Lower bounds from spin-reflection positivity for a C₁₂H₁₀ hydrocarbon with one square and one hexagon in the Pariser–Parr–Pople model

The molecule is C₁₂H₁₀, with the SMILES C=C1C(=C)C2=CC(=C)C(=C)C=C12. Its 12 carbons, numbered in that order, have one π orbital each, and the 13 bonds are 1–2–3–4, 5–6–7–8, 9–10, 11–12, 2–12, 3–5, 5–12, 7–9 and 9–11. The Hamiltonian is H = −Σ tᵢⱼhᵢⱼ + U Σ nᵢ↑nᵢ↓ + Σ Vᵢⱼ(nᵢ − 1)(nⱼ − 1), where hᵢⱼ = Σσ (c†ᵢσ cⱼσ + h.c.) hops along a bond. The hopping tᵢⱼ is 2.6 eV on 1–2, 3–4, 5–6, 7–8, 9–10 and 11–12, and 2.2 eV on the other bonds, with U = 11.13 eV. The geometry is idealized as flat, with bonds of 1.4 Å, regular rings and radial bonds from the rings. The last sum has each pair of atoms once. At r Å apart, Vᵢⱼ is the Mataga–Nishimoto form U/(1 + Ur/14.4) rounded to 0.01 eV, which at the shortest distances gives 5.35 eV at 1.40 Å, 4.40 eV at 1.98 Å and 3.87 eV at 2.425 Å.

E(M) is the lowest energy of this finite lattice model with 12 π electrons and Sᶻ = M, that is, with total spin at least M. We certify these energies and the spin gap.

Bounds are rounded outwards (lower ones down, upper ones up), unless marked ≈. Differences and percentages come from the printed numbers, and errors marked < are rounded up.

Atoms 1, 3, 6, 8, 9 and 12 form one sublattice, against six in the other, and we start from half the difference, M = 0. Exchange particles and holes for the down spins, with a sign on one sublattice. A state becomes a 924×924 matrix W, indexed by the occupations a of six up electrons and b of six down holes. H acts as L(W) = TW + WT + D∘W, where T is the spinless hopping, ∘ multiplies entries, and D(a, b) = ½Σᵢⱼ Vᵢⱼ(aᵢ − bᵢ)(aⱼ − bⱼ) with Vᵢᵢ = 11.13 eV. Moving one electron from atom 1 to 2 costs D = 11.13 − 5.35 = 5.78 eV. The matrix V has no eigenvalue below 4.40 eV, so the cross term −a·Vb is minus a Gram matrix.

Replacing a Hermitian W by |W| can't raise that term and changes no other, so some lowest state has W₀ ⪰ 0 (Lieb). If W ≻ 0 and L(W) ⪰ eW, then E(0) tr(W₀W) = tr(W₀L(W)) ≥ e tr(W₀W). This matrix form of Barta's bound needs only 924×924 factorizations for 853,776 amplitudes. The Hückel levels are ±5.857, ±4.486, ±3.197, ±2.265, ±1.999 and ±0.812 eV. W = 1 has L(W) = 2T, so the lowest six give e ≈ 2×(−18.616) = −37.232 eV. The best determinant found gives −20.11515 eV and a converged Lanczos vector −22.92701 eV. Errors below are measured from the latter, as shares of the correlation energy between the two, 2.81186 eV.

The matrix exp(−βT) is a projected spin-density-wave state, and multiplying its entries by exp(−gD), a Jastrow factor, keeps it positive (β and g are in 1/eV). With tr W² = 1 and δ = 10⁻⁷ added to the diagonal, the largest e and the Rayleigh quotient bracket E(0) (a dash is below −100):

β | g = 0 | g = 0.02 | g = 0.05 | g = 0.07 | g = 0.1
0.15 | [−27.1, −16.5] | [−27.8, −15.6] | [−28.8, −14.0] | [−29.5, −12.9] | [−30.4, −11.4]
0.3 | [−87, −20.5] | [−32.4, −20.5] | [−25.1, −19.9] | [−25.8, −19.1] | [−27.0, −17.7]
0.4 | [–, −20.8] | [−67, −21.3] | [−24.3, −21.3] | [−24.6, −20.9] | [−25.8, −19.9]
0.7 | [–, −20.1] | [–, −21.3] | [−45, −22.33] | [−29.4, −22.54] | [−26.6, −22.21]
1.5 | [–, −19.1] | [–, −20.5] | [−75, −21.98] | [−58, −22.46] | [−48, −22.50]
3 | [–, −18.9] | [–, −20.3] | [–, −21.8] | [–, −22.34] | [–, −22.43]

The best lower bound here, at β = 0.4 and g = 0.05, errs by 49%, and the best upper bound, at β = 0.7 and g = 0.07, by 14%. Lanczos vectors grown from W = 1 needn't be positive, so δ is tuned for their lower bounds.

steps | least eigenvalue of W | δ | E(0) ≥ | error | E(0) ≤ | error
4 | −0.03 | 0.1 | −29.65 | 239% | −18.145 | 170%
8 | −0.01 | 0.1 | −25.95 | 108% | −22.154 | 27%
12 | −0.007 | 0.1 | −29.19 | 223% | −22.883 | 1.6%
16 | −4×10⁻⁴ | 0.003 | −25.13 | 78% | −22.9254 | 0.057%
24 | −4×10⁻⁵ | 3×10⁻⁴ | −23.54 | 22% | −22.92700 | 0.00036%
32 | −2×10⁻⁶ | 10⁻⁵ | −22.946 | 0.68% | −22.92701 | <0.0004%

After 84 Lanczos steps, W's eigenvalues begin 0.818, 0.299, 0.225, 0.195 and 0.181. With δ = 10⁻⁹ it proves −22.92702 ≤ E(0) ≤ −22.92701 eV, in 12 s. Other sectors go the same way.

M | size of W | free electrons | E(M) ≥ | E(M) ≤ | E(M) − E(M − 1)
0 | 924 | −37.232 | −22.9271 | −22.9270 | –
1 | 792 | −35.608 | −21.6710 | −21.6709 | [1.2560, 1.2562]
2 | 495 | −31.610 | −19.2891 | −19.2890 | [2.3818, 2.3820]
3 | 220 | −27.080 | −16.3463 | −16.3462 | [2.9427, 2.9429]
4 | 66 | −20.686 | −12.4756 | −12.4755 | [3.8706, 3.8708]
5 | 12 | −11.714 | −6.9319 | −6.9317 | [5.5436, 5.5439]
6 | 1 | 0.000 | 0.0000 | 0.0000 | [6.9317, 6.9319]

So the ground state is a singlet, and the lowest state of higher spin is 1.2560 to 1.2562 eV above it, against 1.624 eV for free electrons.